The equation of state of the Hubbard model on the ladder with unequal legs

Spin-½ electrons move on an infinite one-dimensional lattice with sites A and B in each cell. Each cell's bonds, with the far end's cell offset in brackets, are of three types:
  α (one leg): A–A(1), with t = 1
  β (the other leg): B–B(1), with t = 0.3
  γ (rungs): A–B, with t = 1
Each site has three bonds.

  H = −Σ_bonds t T_ij + Σ_sites U d_i,

with T_ij = Σ_σ (c†_iσ c_jσ + h.c.), n_i = n_i↑ + n_i↓ and d_i = n_i↑ n_i↓. Here U = 4. Let e(n) be the ground-state energy per site at n electrons per site. What do bounds on it prove about the chemical potential, the charge gap at n = 1/2 and phase separation?

Bounds are rounded outwards (lower ones down, upper ones up), the lines' intercepts down and trial values Φ up. Percentages come from the printed numbers.

Lower bounds come from Anderson's argument. In a symmetry-averaged state equivalent terms have equal means, so one cell of H − μ Σ n_i has the same mean as any cluster operator h with the same total coefficient for each type of term. That mean is at least the lowest level of h over all particle numbers. The coefficients are optimized on the sites A0 B0 A1 B1, and then on A0 B0 A1 B1 A2 B2 A3 B3, there with T_ij and S_i·S_j allowed on further pairs (S_i the spin at i), in 7 s a point. Sites are named by position, so B1 is site B of cell 1. Upper bounds are from matrix-product states of bond dimension up to 56. The gap between the two is given relative to the energy that the upper bound gains over uncorrelated sites, filled at random so as to minimize just the on-site terms.

At n = 1/2, with sites numbered from 1 as listed, the coefficients on four sites, at μ = 0, round to
  h = −T_13 − 0.3 T_24 − (T_12 + T_34)/2 + 4(d_1 + d_3)/2 + 4(d_2 + d_4)/2.
With 0, 1, 2, … electrons the lowest levels are about 0.00, −1.26, −2.092, −1.84, −1.56, 0.16, 1.91, 4.74, 8.00. The proved minimum gives e ≥ −2.0925/2 ≥ −1.0463.

The table's other lower bounds, including all those on 8 sites, come from separate certificates that are not shown. Unless stated otherwise, what follows uses the better lower bound in each row. Each certificate holds at every density, as a line of slope μ below e(n).
n | lower bound, 4 sites | lower bound, 8 sites | upper bound | uncorrelated sites | gap | the better bound's line
1/6 | −0.4202 | −0.4053 | −0.3895 | 0 | 4.1% | −0.0465 − 2.153n
1/4 | −0.6302 | −0.5827 | −0.5437 | 0 | 7.2% | −0.0697 − 2.052n
1/3 | −0.7689 | −0.6932 | −0.6635 | 0 | 4.5% | −0.2922 − 1.203n
1/2 | −1.0463 | −0.8371 | −0.7976 | 0 | 5.0% | −0.6121 − 0.45n
2/3 | −0.9631 | −0.8209 | −0.7956 | 0 | 3.2% | −1.0503 + 0.344n
3/4 | −0.9215 | −0.7847 | −0.7584 | 0 | 3.5% | −1.1942 + 0.546n
1 | −0.7781 | −0.5505 | −0.5357 | 0 | 2.8% | −2.5545 + 2.004n
7/6 | −0.2071 | −0.0588 | −0.0328 | 0.6667 | 3.7% | −3.7653 + 3.177n
5/4 | 0.0785 | 0.2153 | 0.2416 | 1.0000 | 3.5% | −4.1047 + 3.456n
Exactly, e(0) = 0 and e(2) = 4.

Since e is convex, its slopes on either side of n lie between those of any chords to a lower and a higher density. The best chords give:
  n = 1/6: μ ≥ (−0.4053 − 0)/(1/6) ≥ −2.44 and μ ≤ (−0.5437 + 0.4053)/(1/12) ≤ −1.66
  n = 1/4: μ ≥ (−0.5827 + 0.3895)/(1/12) ≥ −2.32 and μ ≤ (−0.6635 + 0.5827)/(1/12) ≤ −0.96
  n = 1/3: μ ≥ (−0.6932 + 0.5437)/(1/12) ≥ −1.80 and μ ≤ (−0.7976 + 0.6932)/(1/6) ≤ −0.62
  n = 1/2: μ ≥ (−0.8371 + 0.6635)/(1/6) ≥ −1.05 and μ ≤ (−0.7956 + 0.8371)/(1/6) ≤ 0.25
  n = 2/3: μ ≥ (−0.8209 + 0.7976)/(1/6) ≥ −0.14 and μ ≤ (−0.7584 + 0.8209)/(1/12) ≤ 0.75
  n = 3/4: μ ≥ (−0.7847 + 0.7956)/(1/12) ≥ 0.13 and μ ≤ (−0.5357 + 0.7847)/0.25 ≤ 1.00
  n = 1: μ ≥ (−0.5505 + 0.7584)/0.25 ≥ 0.83 and μ ≤ (−0.0328 + 0.5505)/(1/6) ≤ 3.11
  n = 7/6: μ ≥ (−0.0588 + 0.5357)/(1/6) ≥ 2.86 and μ ≤ (0.2416 + 0.0588)/(1/12) ≤ 3.61
  n = 5/4: μ ≥ (0.2153 + 0.5357)/0.25 ≥ 3.00 and μ ≤ (4 − 0.2153)/0.75 ≤ 5.05
The charge gap at n = 1/2, the jump of the slope, is at most 0.25 + 1.05 = 1.3. Chords cannot show that it is positive.

If two densities coexist, e is linear between them. That rules out these pairs, and any that enclose them:
  0 and 1/4: mixed with weights 1/3 and 2/3, they have energy at least −0.3885, but e(1/6) ≤ −0.3895;
  1/6 and 1/2: mixed with weights 1/2 and 1/2, they have energy at least −0.6212, but e(1/3) ≤ −0.6635;
  1/3 and 2/3: mixed with weights 1/2 and 1/2, they have energy at least −0.7571, but e(1/2) ≤ −0.7976;
  2/3 and 1: mixed with weights 3/4 and 1/4, they have energy at least −0.7533, but e(3/4) ≤ −0.7584;
  3/4 and 7/6: mixed with weights 2/5 and 3/5, they have energy at least −0.3492, but e(1) ≤ −0.5357;
  7/6 and 2: mixed with weights 9/10 and 1/10, they have energy at least 0.3470, but e(5/4) ≤ 0.2416.

At a given μ the density minimizes e − μn. A line a + sn and a trial value Φ of e − μn then require a + (s − μ)n ≤ Φ.
  At μ = −1 the state with n = 1/3 reaches −0.3301, so n ≥ (−0.3301 + 0.0697)/(−2.052 + 1) ≥ 0.24 and n ≤ (−0.3301 + 0.6121)/(−0.45 + 1) ≤ 0.52.
  At μ = 0 the state with n = 1/2 reaches −0.7976, so n ≥ (−0.7976 + 0.2922)/(−1.203) ≥ 0.42 and n ≤ (−0.7976 + 1.1942)/0.546 ≤ 0.73.
  At μ = 1 the state with n = 1 reaches −1.5357, so n ≥ (−1.5357 + 1.1942)/(0.546 − 1) ≥ 0.75 and n ≤ (−1.5357 + 2.5545)/(2.004 − 1) ≤ 1.02.
  At μ = 2.5 the state with n = 1 reaches −3.0357, so n ≥ (−3.0357 + 2.5545)/(2.004 − 2.5) ≥ 0.97 and n ≤ (−3.0357 + 3.7653)/(3.177 − 2.5) ≤ 1.08.